Enclosing the natural occupation numbers of pyrrolidine

Pyrrolidine, C₄H₉N, has the SMILES C1CCNC1, whose order numbers its heavy atoms. The conformer taken has these (x, y, z) in Å and their images under x → −x: C1 (0.78, −0.17, −0.94), C3 (−1.16, 0.13, 0.53), N4 (0, −0.37, 1.28), H on C1 (1.20, 0.57, −1.62), H on C1 (1.16, −1.15, −1.24), H on C3 (−2.07, −0.39, 0.85), H on C3 (−1.33, 1.21, 0.66), H on N4 (0, −0.04, 2.24). Ĥ is the Coulomb Hamiltonian of 8 electrons (32 more are frozen) in 8 orbitals: 7a″² 11a′² 8a″² 12a′² of Hartree–Fock (RHF) in cc-pVDZ, and the span of their 4 most occupied MP2 natural virtuals. Its rounded integrals define a finite-basis problem, not the continuum one. Energies are in mEh, with totals counted from E(RHF) = −211.161 Eh. The Fock levels are 7a″ −476 (25% on H), 11a′ −467, 8a″ −455 (49% on H), 12a′ −366 (72% on N4), 9a″ 577, 13a′ 579, 10a″ 676 and 14a′ 884. Percentages are uncertified weights of orbitals on atoms (all H together) and, below, of vectors in excitations i → a of the RHF determinant (only the largest are listed).

ψ is the lowest of 900 ¹A′ states (in Cs), and n₁ ≥ … ≥ n₈ are the eigenvalues of its spin-summed one-electron density matrix. Given sharp floors L under its energy and β under the next level, bound them from the energies E and occupations of trial states φ: the normalized Møller–Plesset wavefunctions through a given order. Bounds are rounded outwards. Widths are taken from the printed bounds; other table entries, intermediate steps and diagnostics use unrounded values.

As an exception, sums of occupations come from their rounded bounds. The margin (±) from Weyl's inequality is rounded up.

The second ¹A′ level (94% 12a′ → 13a′), rounded down, is β = 638. A verified Cholesky factorization of Ĥ − β plus a rank-one term proves that only ψ lies below it (this step needs the whole matrix, and is not timed below). A converged Temple bound gives L ≈ −22.777. By Eckart, the angle between φ and ψ has sin²θ ≤ (E − L)/(β − L). Half of any orbital's occupation is a probability, sin²α, and no measurement separates two states by more than their angle, so α moves by at most θ. By min–max this holds for each n_k.

Order 2 lies 0.16225 above L, so θ ≤ arcsin √(0.16225/660.777) ≈ 0.01568. Its n₅ = 0.00848 has α = 0.0652, so ψ's lies between 2 sin²(0.0652 − θ) and 2 sin²(0.0652 + θ), in [0.0048, 0.0131]. Its n₄ = 1.9887 has α = 1.4957, so ψ's lies between 2 sin²(1.4957 − θ) and 2 sin²(1.4957 + θ), in [1.9835, 1.9930]. Weyl's inequality with the trace distance gives only n₅ = 0.0085 ± 0.0314, which does not even prove it positive. The last column divides by the uncertified true n₅ = 0.0101.
φ | dimension | ms to find φ | E − L | θ ≤ | true θ (uncertified) | n₄ of φ | of ψ | n₅ of φ | of ψ | width/n₅
RHF | 1 | <0.1 | 22.8 | 0.187 | 0.12 | 2 | [1.931, 2] | 0 | [0, 0.069] | 6.8
order 1 | 81 | 1 | 1.77 | 0.0519 | 0.033 | 1.9931 | [1.975, 2] | 0.0052 | [0, 0.022] | 2.2
order 2 | 611 | 2 | 0.162 | 0.0157 | 0.0099 | 1.9887 | [1.9835, 1.9930] | 0.0085 | [0.0048, 0.0131] | 0.82
order 3 | 891 | 2 | 0.0163 | 0.00497 | 0.0031 | 1.9873 | [1.9856, 1.9889] | 0.0096 | [0.0082, 0.0111] | 0.29
order 4 | 900 | 3 | 0.00173 | 0.00162 | 0.0010 | 1.9869 | [1.9863, 1.9875] | 0.0099 | [0.00946, 0.01038] | 0.091

With order 4's θ ≤ 0.00162:
occupation | φ's natural orbital | in φ | α | in ψ
n₁ | 83% 8a″ | 1.9997 | 1.5593 | [1.99965, 1.99981]
n₂ | 96% 12a′ | 1.9934 | 1.5133 | [1.99301, 1.99377]
n₃ | 83% 7a″ | 1.9924 | 1.5092 | [1.99201, 1.99281]
n₄ | 96% 11a′ | 1.9869 | 1.4898 | [1.9863, 1.9875]
n₅ | 84% 9a″ | 0.0099 | 0.0705 | [0.00946, 0.01038]
n₆ | 63% 13a′ | 0.0074 | 0.0610 | [0.00705, 0.00785]
n₇ | 63% 14a′ | 0.0060 | 0.0547 | [0.00562, 0.00633]
n₈ | 84% 10a″ | 0.0042 | 0.0460 | [0.00393, 0.00453]

The weak occupations, from n₅ on, add up to [0.0260, 0.0291], while 8 less the others gives [0.0261, 0.0291]. Provably none lies between 0.02 and 1.98, a common rule for choosing active orbitals. Lowering L by 0.1 would widen n₅ to [0.0067, 0.0138], by 1 to [0.001, 0.024] and by 10 to [0, 0.074].